Local-energy lower bounds in the Pᵉ sector of charges −1, −1, +2 with masses 3, 1, 6

Particles 1, 2 and 3 have charges −1, −1, +2 and masses 3, 1, 6, and move in continuous space. With ħ = 1,
H = p₁²/6 + p₂²/2 + p₃²/12 − 2/r₁ − 2/r₂ + 1/r₁₂,
where r₁ and r₂ are measured from particle 3 and p₃ = −p₁ − p₂.
The Pᵉ sector has L = 1 and even parity. It has no s orbitals, so its continuum starts at E∞ = −1, the 2p energy of the pair (1, 3), whose reduced mass is 2. Bound the bottom E₁ of its spectrum from below without knowing any higher level, with gaps relative to the binding energy B = E∞ − E₁.

Bounds and the final range are rounded outwards (lower ends down, upper ends up). Gaps come from the printed numbers.

Barta's inequality. Every function of the sector with L_z = 1 is A times a function of r₁, r₂, r₁₂, with wⱼ = xⱼ + iyⱼ and A = w₁z₂ − z₁w₂. Take φ = N exp(−S) with N = A, which needn't be normalizable. Writing ψ = φf gives ⟨H⟩ = ∫ |φ|² Σᵢ|∇ᵢf|²/(2mᵢ) + ⟨Hφ/φ⟩, so E₁ is at least the infimum of the local energy Hφ/φ = V + Σᵢ(ΔᵢS − |∇ᵢS|² + 2∇ᵢS·∇ᵢN/N)/(2mᵢ), as the kinetic energy annihilates N. The poles of the potential V cancel if S's slope in each distance is exactly that pair's reduced mass times its attraction, divided by 1 plus the order of N's zero where that pair meets, here 2 × 2/2, (6/7) × 2/2 and −0.75 × 1/2. That gives S₀ = 2r₁ + (6/7)r₂ − 0.375r₁₂ and, with θᵢ the angle at particle i,
Hφ/φ = −341/224 + 0.25 cos θ₁ + (9/28) cos θ₂ − (2/7) cos θ₃.
This is least on a straight line, since a stationary triangle would need all three cosines' coefficients to share a strict sign. With particle 1, 2 or 3 in the middle it is −389/224, −421/224 or −149/224, so E₁ ≥ −421/224. Dropping the repulsion and p₃² gives −2, which is worse. From above, 126 Hylleraas terms give E₁ ≤ −1.120598, which sets the scale B ≈ 0.1206.

Cubic corrections. Take S = S₀ + P/(ℓ² + r₁² + r₂²) with ℓ = 2, where the cubic P leaves those slopes unchanged wherever two particles meet. Hφ/φ is concave in P, so the best P solves a convex problem. Its terms were dropped one at a time, always the one least missed on a sample of triangles. The table admits them in the reverse order, and gives the best bound so far:
term added | E₁ ≥ | gap/B
r₂² | −421/224 | 6.3
r₁³ | −421/224 | 6.3
r₂(r₁² − r₁₂²) | −1.723 | 5.0
r₂³ | −1.585 | 3.9
[r₁r₂(r₁ + r₂ − r₁₂) + r₁₂(r₁² + r₂²)/2] | −1.49 | 3.1
r₁(r₂² − r₁₂²) | −1.424 | 2.5
r₁₂³ | −1.278 | 1.3
r₁² | −1.228 | 0.89
r₁₂² | −1.228 | 0.89
r₁₂(r₁² − r₂²) | −1.228 | 0.89
With all the terms, ℓ = 0.6 gives −1.26, ℓ = 5 gives −1.232 and ℓ = 10 gives −1.31.

Certificates. Clearing denominators turns Hφ/φ − E into a polynomial of degree 11, and its Bernstein coefficients are checked to be nonnegative on boxes of size and shape that cover all triangles, however large. With P's coefficients rounded, which can cost a little,
P = 0.78r₂² − 0.52r₁³ − 0.33r₂³ − 0.43r₂(r₁² − r₁₂²) proves E₁ ≥ −1.585;
P = 0.61r₂² − 0.76r₁³ − 0.71r₂³ − 0.33r₁₂³ − 0.42r₁(r₂² − r₁₂²) − 0.64r₂(r₁² − r₁₂²) + 0.73[r₁r₂(r₁ + r₂ − r₁₂) + r₁₂(r₁² + r₂²)/2] proves E₁ ≥ −1.282;
P = 1.16r₁² + 1.03r₂² − 0.663r₁³ − 0.54r₂³ − 0.185r₁₂³ − 0.29r₁(r₂² − r₁₂²) − 0.487r₂(r₁² − r₁₂²) + 0.384[r₁r₂(r₁ + r₂ − r₁₂) + r₁₂(r₁² + r₂²)/2] proves E₁ ≥ −1.228. On a few triangles, the local energy of S₀ compares as follows with that for the last P, whose three parts use the unrounded slopes:
r₁, r₂, r₁₂ | Hφ/φ for S₀ | S's three slopes | V | terms linear in S | quadratic term | Hφ/φ
0.7, 1.4, 0.7 | −1.74 | 2.04, 0.807, −0.211 | −2.86 | 3.40 | −1.70 | −1.16
0.7, 1.4, 1.4 | −1.25 | 2.05, 0.885, −0.145 | −3.57 | 4.00 | −1.46 | −1.03
0.7, 1.4, 2.1 | −0.67 | 2.10, 1.03, −0.164 | −3.81 | 4.41 | −1.09 | −0.49
0.7, 3.5, 2.8 | −1.74 | 2.01, 0.396, 0.0931 | −3.07 | 3.19 | −1.21 | −1.09
0.7, 3.5, 4.2 | −0.67 | 2.03, 0.493, 0.0873 | −3.19 | 3.21 | −1.11 | −1.09
1.4, 0.7, 0.7 | −1.88 | 1.85, 0.927, −0.240 | −2.86 | 3.42 | −1.76 | −1.20
2.1, 2.8, 3.5 | −1.12 | 1.70, 0.640, 0.0621 | −1.38 | 1.23 | −1.02 | −1.17
3.5, 1.4, 2.8 | −1.58 | 1.38, 0.935, −0.0456 | −1.64 | 1.85 | −1.12 | −0.91

What holds the cubic bound down at ℓ = 2. The dual optimum (uncertified) is a distribution over the triangles where Hφ/φ is least. Each row merges nearby triangles and shows the heaviest:
weight | r₁, r₂, r₁₂
69% | 1.35, 2.93, 3.49
17% | infinitely large, as 1.00 : 1.00 : ≈ 0 (flat)
8% | ≈ 0, 2.41, 2.41 (flat)
4% | 1.05, 1.05, ≈ 0 (flat)
2% | 1.94, ≈ 0, 1.94 (flat)
< 1% | all others

Higher degrees. Take S = S₀ + P/(ℓ² + r₁² + r₂²)ⁿ, with P of degree 2n + 1 and ℓ from a coarse scan:
n | coefficients | ℓ | E₁ ≥ | gap/B | seconds
1 | 10 | 2 | −1.228 | 0.89 | 0.9
2 | 40 | 2 | −1.12773 | 0.059 | 8
3 | 98 | 2 | −1.121419 | 0.0068 | 50
So −1.121419 ≤ E₁ ≤ −1.120598. The binding energy lies between 0.120598 and 0.121419.